Proving Temple's hypothesis for ¹A₁, ³A₁ and ³B₂ in He₃H⁵⁺ (60° rhombus, R = 1.25 bohr)

Two electrons move in the continuum around fixed nuclei: He(1), He(2), H and He(3) go round a rhombus of side R, whose angle at He(1) is 60°, where R = 1.25. In atomic units Ĥ = h₁ + h₂ + 1/r₁₂, with h = −∇²/2 − 2/r_He(1) − 2/r_He(2) − 1/r_H − 2/r_He(3). Energies omit the nuclear repulsion, 2·2/1.25 + 3·4/1.25 + 2/2.165 ≈ 13.724. The point group is C2v, with He(1) at (0, 0, 0.93), He(2) at (0, 0.63, −0.15), H at (0, 0, −1.24) and He(3) at (0, −0.63, −0.15). In each of the sectors ¹A₁ (totally symmetric), ³A₁ and ³B₂ (transforming like y), the levels are E₀ ≤ E₁ ≤ …, with each multiplet counted once. How much repulsion must a bound on E₁ keep for Temple's inequality to bound E₀?

Bounds are rounded outwards (lower ones and ρ down, upper ones up). Gaps and widths come from the printed numbers, and the gaps are rounded up.

For a normalized ψ of K symmetrized correlated Gaussians, λ = ⟨Ĥ⟩ is an upper bound and r = (Ĥ − λ)ψ is the residual. If λ < ρ ≤ E₁, then (Ĥ − E₀)(Ĥ − ρ) ≥ 0, which gives Temple's E₀ ≥ λ − ‖r‖²/(ρ − λ). Even with half its kinetic energy, h is certified to stay above −8.8. So with T the electrons' kinetic energy and any s > 0, Ĥ + c ≥ (T + s)/2 for c = 17.6 + s/2. Dividing the product by Ĥ + c discounts the residual's short wavelengths, and gives the weighted bound E₀ ≥ λ − μ(ρ + c)/(ρ − λ) for a certified μ ≥ 2⟨r|(T + s)⁻¹|r⟩. Both norms are rounded up far enough to cover the rounding of λ.

The states of h below −1.26 are counted by the eigenvalues above 1 of its Birman–Schwinger kernel. Expanding that in 2024 Sturmians, with a bound on the rest, shows that eigenvalue number 29 is at most 0.965, so there are only 28: 12×a₁ + 7×b₂ + 6×b₁ + 3×a₂. Gaussian orbitals |i⟩ approximate those, and 2×b₁ + 4×a₁ + 2×b₂ + a₂ more, marked °, allow for correlation. Bounds on their residuals prove h ≥ Σ eᵢ|i⟩⟨i| − 1.26(1 − P), where P projects on all 37. These are the main ones used below, with their radius about the centre of charge, their mean inverse distance from each kind of centre (which shows where they sit) and their e:

orbital | √⟨r²⟩ | ⟨1/r_He(1)⟩ | ⟨1/r_He(2)⟩ | ⟨1/r_H⟩ | e
1a₁ | 0.839 | 1.19 | 1.42 | 0.77 | −6.699
1b₂ | 1.02 | 0.78 | 1.57 | 0.73 | −5.010
2a₁ | 1.14 | 1.79 | 0.95 | 0.77 | −4.994
3a₁ | 1.5 | 0.74 | 0.85 | 1.35 | −3.412
4a₁ | 1.8 | 0.68 | 0.71 | 0.55 | −2.855
2b₂ | 1.7 | 0.77 | 0.71 | 0.56 | −2.686
5a₁ | 1.8 | 0.61 | 0.66 | 0.53 | −2.388
3b₂ | 2.3 | 0.46 | 0.66 | 0.52 | −2.315
6a₁ | 2.4 | 0.66 | 0.51 | 0.47 | −2.239
7a₁ | 2.9 | 0.47 | 0.47 | 0.53 | −1.744
13a₁° | 2.3 | 0.88 | 0.85 | 0.72 | −0.809
14a₁° | 2.1 | 1.01 | 0.93 | 1.09 | −0.693

Without repulsion a configuration has its bare energy, the sum of its e. A state with an electron outside P is only known to lie above −6.699 − 1.26 = −7.959, a ceiling on every bound from these orbitals. Bazley's projection restores part of the repulsion: by Cauchy–Schwarz, 1/r₁₂ is at least the operator that is (Q r₁₂ Q)⁻¹ on a set Q of configurations and 0 elsewhere, so that replacement lowers every level. A bound is set either by an eigenvalue of the matrix inside Q or by something left outside. Q starts from the lowest two configurations. Each later step adds the lowest one outside if that holds the bound down, and otherwise the one that gains most at that step. The first few give a certificate: with their bare energies D on a diagonal and a rounded matrix M ≥ Q r₁₂ Q, completing squares in D + M⁻¹ − x leaves as many negative ones as there are eigenvalues below x. That is done with the exact M⁻¹ and shown rounded, without terms under 0.0005, and rounding M and x can leave it a little below the table's row for the same configurations. The conclusions use each table's last row, and not these short certificates. Each table also shows how far below λ the two bounds on E₀ fall with that ρ, rounded up.

¹A₁ has 16·17/2 (a₁⊗a₁) + 9·10/2 (b₂⊗b₂) + 8·9/2 (b₁⊗b₁) + 4·5/2 (a₂⊗a₂) = 227 configurations. With K = 256 (96 s), λ = −12.2862204, ‖r‖² = 0.152, s = 2, c = 18.6 and μ = 1.11×10⁻⁵.

added to Q | its bare energy | ρ set by | ρ | ρ − λ | Temple gap | weighted gap
nothing |  | 1a₁ 2a₁ | −11.693 | 0.5932204 | 0.257 | 0.0001293
(1a₁)² | −6.699 − 6.699 = −13.398 | 1a₁ 2a₁ | −11.693 | 0.5932204 | 0.257 | 0.0001293
1a₁ 2a₁ | −6.699 − 4.994 = −11.693 | Q's matrix | −10.774 | 1.5122204 | 0.101 | 0.0000575
1a₁ 6a₁ | −6.699 − 2.239 = −8.938 | Q's matrix | −10.753 | 1.5332204 | 0.0992 | 0.0000569
2a₁ 4a₁ | −4.994 − 2.855 = −7.849 | Q's matrix | −10.744 | 1.5422204 | 0.0986 | 0.0000566
(2a₁)² | −4.994 − 4.994 = −9.988 | Q's matrix | −10.736 | 1.5502204 | 0.0981 | 0.0000564
1b₂ 2b₂ | −5.010 − 2.686 = −7.696 | Q's matrix | −10.729 | 1.5572204 | 0.0977 | 0.0000562
all 227 |  | Q's matrix | −10.661 | 1.6252204 | 0.0936 | 0.0000543

Dropping the repulsion already gives ρ > λ. For the first three, with x = −10.755:

rows of M | rows of M⁻¹, to four decimals | diagonal of D + M⁻¹ − x
1.086  −0.021  0.012 | 0.9212  0.0171  −0.0028 | −1.7218
−0.021  1.089  −0.263 | 0.0171  0.9441  0.1054 | 0.0061
0.012  −0.263  2.354 | −0.0028  0.1054  0.4366 | 2.2536

The quadratic form is about 2.254(v₃ − 0.001v₁ + 0.047v₂)² − 1.722(v₁ − 0.010v₂)² + 0.0013v₂². Outside Q nothing is below 1a₁ 3a₁ at −10.111, so E₁ ≥ −10.755, against the table's −10.753.

³A₁ has 16·15/2 (a₁⊗a₁) + 9·8/2 (b₂⊗b₂) + 8·7/2 (b₁⊗b₁) + 4·3/2 (a₂⊗a₂) = 190 configurations. With K = 256 (89 s), λ = −10.9442028, ‖r‖² = 0.180, s = 5, c = 20.1 and μ = 1.35×10⁻⁵.

added to Q | its bare energy | ρ set by | ρ | ρ − λ | Temple gap | weighted gap
nothing |  | 1a₁ 3a₁ | −10.111 | 0.8332028 | 0.217 | 0.0001619
1a₁ 2a₁ | −6.699 − 4.994 = −11.693 | 1a₁ 3a₁ | −10.111 | 0.8332028 | 0.217 | 0.0001619
1a₁ 3a₁ | −6.699 − 3.412 = −10.111 | 1a₁ 4a₁ | −9.554 | 1.3902028 | 0.130 | 0.0001025
1a₁ 4a₁ | −6.699 − 2.855 = −9.554 | Q's matrix | −9.512 | 1.4322028 | 0.126 | 0.0000999
1a₁ 7a₁ | −6.699 − 1.744 = −8.443 | Q's matrix | −9.502 | 1.4422028 | 0.125 | 0.0000993
1a₁ 13a₁° | −6.699 − 0.809 = −7.508 | Q's matrix | −9.493 | 1.4512028 | 0.125 | 0.0000987
2a₁ 14a₁° | −4.994 − 0.693 = −5.687 | Q's matrix | −9.489 | 1.4552028 | 0.124 | 0.0000985
all 190 |  | Q's matrix | −9.461 | 1.4832028 | 0.122 | 0.0000969

Dropping the repulsion already gives ρ > λ. For the first three, with x = −9.513:

rows of M | rows of M⁻¹, to four decimals | diagonal of D + M⁻¹ − x
1.495  −0.076  −0.032 | 0.6708  0.0312  0.0130 | −1.5092
−0.076  1.675  −0.095 | 0.0312  0.6002  0.0308 | 0.0022
−0.032  −0.095  1.881 | 0.0130  0.0308  0.5334 | 0.4924

The quadratic form is about −1.509(v₁ − 0.021v₂ − 0.009v₃)² + 0.493(v₃ + 0.063v₂)² + 0.0009v₂². Outside Q nothing is below 1a₁ 5a₁ at −9.087, so E₁ ≥ −9.513, against the table's −9.512.

³B₂ has 16·9 (a₁⊗b₂) + 8·4 (b₁⊗a₂) = 176 configurations. With K = 256 (100 s), λ = −10.9350600, ‖r‖² = 0.180, s = 5, c = 20.1 and μ = 9.11×10⁻⁶.

added to Q | its bare energy | ρ set by | ρ | ρ − λ | Temple gap | weighted gap
nothing |  | 1b₂ 2a₁ | −10.004 | 0.9310600 | 0.194 | 0.0000988
1a₁ 1b₂ | −6.699 − 5.010 = −11.709 | 1b₂ 2a₁ | −10.004 | 0.9310600 | 0.194 | 0.0000988
1b₂ 2a₁ | −5.010 − 4.994 = −10.004 | 1a₁ 2b₂ | −9.385 | 1.5500600 | 0.117 | 0.0000630
1a₁ 2b₂ | −6.699 − 2.686 = −9.385 | Q's matrix | −9.336 | 1.5990600 | 0.113 | 0.0000614
1b₂ 6a₁ | −5.010 − 2.239 = −7.249 | Q's matrix | −9.327 | 1.6080600 | 0.112 | 0.0000611
2a₁ 3b₂ | −4.994 − 2.315 = −7.309 | Q's matrix | −9.320 | 1.6150600 | 0.112 | 0.0000609
3a₁ 2b₂ | −3.412 − 2.686 = −6.098 | Q's matrix | −9.315 | 1.6200600 | 0.112 | 0.0000607
all 176 |  | Q's matrix | −9.281 | 1.6540600 | 0.109 | 0.0000596

Dropping the repulsion already gives ρ > λ. For the first three, with x = −9.337:

rows of M | rows of M⁻¹, to four decimals | diagonal of D + M⁻¹ − x
1.442  −0.005  −0.037 | 0.6939  0.0023  0.0144 | −1.6781
−0.005  1.496  0.006 | 0.0023  0.6685  −0.0022 | 0.0015
−0.037  0.006  1.781 | 0.0144  −0.0022  0.5618 | 0.5138

The quadratic form is about −1.678(v₁ − 0.001v₂ − 0.009v₃)² + 0.514(v₃ − 0.004v₂)² + 0.0015v₂². Outside Q nothing is below 1a₁ 3b₂ at −9.014, so E₁ ≥ −9.337, against the table's −9.336.

Below, E₀ is enclosed by λ and the smallest gap. Separate Ritz calculations bound E₁ from above. The width of E₀'s enclosure is given relative to the ionization energy (the ion's ground energy, from a separate trial function, less this level's upper bound: −6.696 + 12.286 = 5.590 for ¹A₁, −6.696 + 10.944 = 4.248 for ³A₁, −6.696 + 10.935 = 4.239 for ³B₂).

sector | leading configurations of E₀ → E₁ (uncertified) | E₀ | width | E₁ | E₁ − E₀
¹A₁ | (1a₁)² (98%) → 1a₁ 2a₁ (96%) | [−12.2862747, −12.2862204] | 0.00097% | [−10.661, −10.585] | [1.625, 1.702]
³A₁ | 1a₁ 2a₁ (over 99%) → 1a₁ 3a₁ (98%) | [−10.9442997, −10.9442028] | 0.0023% | [−9.461, −9.438] | [1.483, 1.507]
³B₂ | 1a₁ 1b₂ (over 99%) → 1b₂ 2a₁ (over 99%) | [−10.9351196, −10.9350600] | 0.0014% | [−9.281, −9.255] | [1.654, 1.681]

The second Ritz value of ψ's Gaussians, −9.428 in ³A₁ and −9.252 in ³B₂, is above E₁ and would be a false ρ. The lowest triplet is ³A₁, as the same methods give ³B₂ ≥ −10.9351196, ³B₁ ≥ −9.618 and ³A₂ ≥ −8.506.